Onsager's bound for 84 ions in a round harmonic trap

84 classical point ions move in three dimensions: 4 of kind A (charge q = 2, stiffness s = 1), 50 of kind B (charge q = 1, stiffness s = 3) and 30 of kind C (charge q = 1, stiffness s = 8). A pair at distance r has the energy qq′/r, and the trap gives each particle qsρ²/2, where ρ is its distance from the centre. A charge 10 of the same sign is fixed at the centre. Enclose the lowest energy E₀.

Bounds are rounded outwards (lower ones down, upper ones up). Percentage gaps come from the printed bounds.

Onsager's idea is to smear each charge over a ball of radius a. By Newton's theorem that can only lower the repulsions, and it adds the self-energy 3q²/(5a). The result is a charged fluid, whose energy is convex in its density, so it can't lie below the fluid's equilibrium.

The fluid. A layer that encloses the charge y balances at ρ³ = y/s, and adds (3/2)(sy²)^(1/3) per unit charge, whose integral is 0.9(sy⁵)^(1/3). Stiffer kinds lie inside, with empty gaps between them.
kind | y | ρ | energy
C | 10 to 40 | 1.077 to 1.71 | 758.57
B | 40 to 90 | 2.371 to 3.107 | 1738.87
A | 90 to 98 | 4.481 to 4.61 | 248.07
The total is 2745.51.

Smearing also raises a particle's trap energy by (3/10)qsa². The two costs are least at a³ = q/s, when the ball has the fluid's density, and then total 0.9q²/a. The table uses the unrounded a.
kind | a | cost each | cost in all
A | 1.2599 | 2.85732 | 11.43
B | 0.6934 | 1.29802 | 64.90
C | 0.5 | 1.8 | 54.00
Subtracting 130.33 gives E₀ ≥ 2615.1.

The best of 300 numerical descents gives 2615.1 ≤ E₀ ≤ 2628.3. Its particles lie at these ρ:
kind | fluid | crystal | 2a | median distance to the nearest particle of any kind
A | 4.48–4.61 | 4 at 4.48 | 2.52 | 2.15
B | 2.37–3.11 | 50 at 2.68–2.76 | 1.39 | 1.35
C | 1.08–1.71 | 30 at 1.40–1.41 | 1.00 | 0.89

Overlapping balls account for 0.1% of the gap (uncertified, from unrounded values): 42 BB pairs within 1.39, the closest at 1.31 (under 0.1%) and 63 CC pairs within 1.00, the closest at 0.88 (0.1%). The rest is the smeared crystal's energy above the fluid's. Relative to the correlation energy, 117.2, by which the crystal undercuts the 2745.51 of the fluid, the gap is 11%. Other shapes, each at its best size, do no better:
smearing | lower bound | gap
hollow spheres | 2608.6 | 17%
Gaussian clouds | 2610.7 | 15%
balls of one radius, 0.622 | 2606.7 | 18%

By the virial theorem the trap holds a third of E₀, so in any ground state its energy is between 871.7 and 876.1.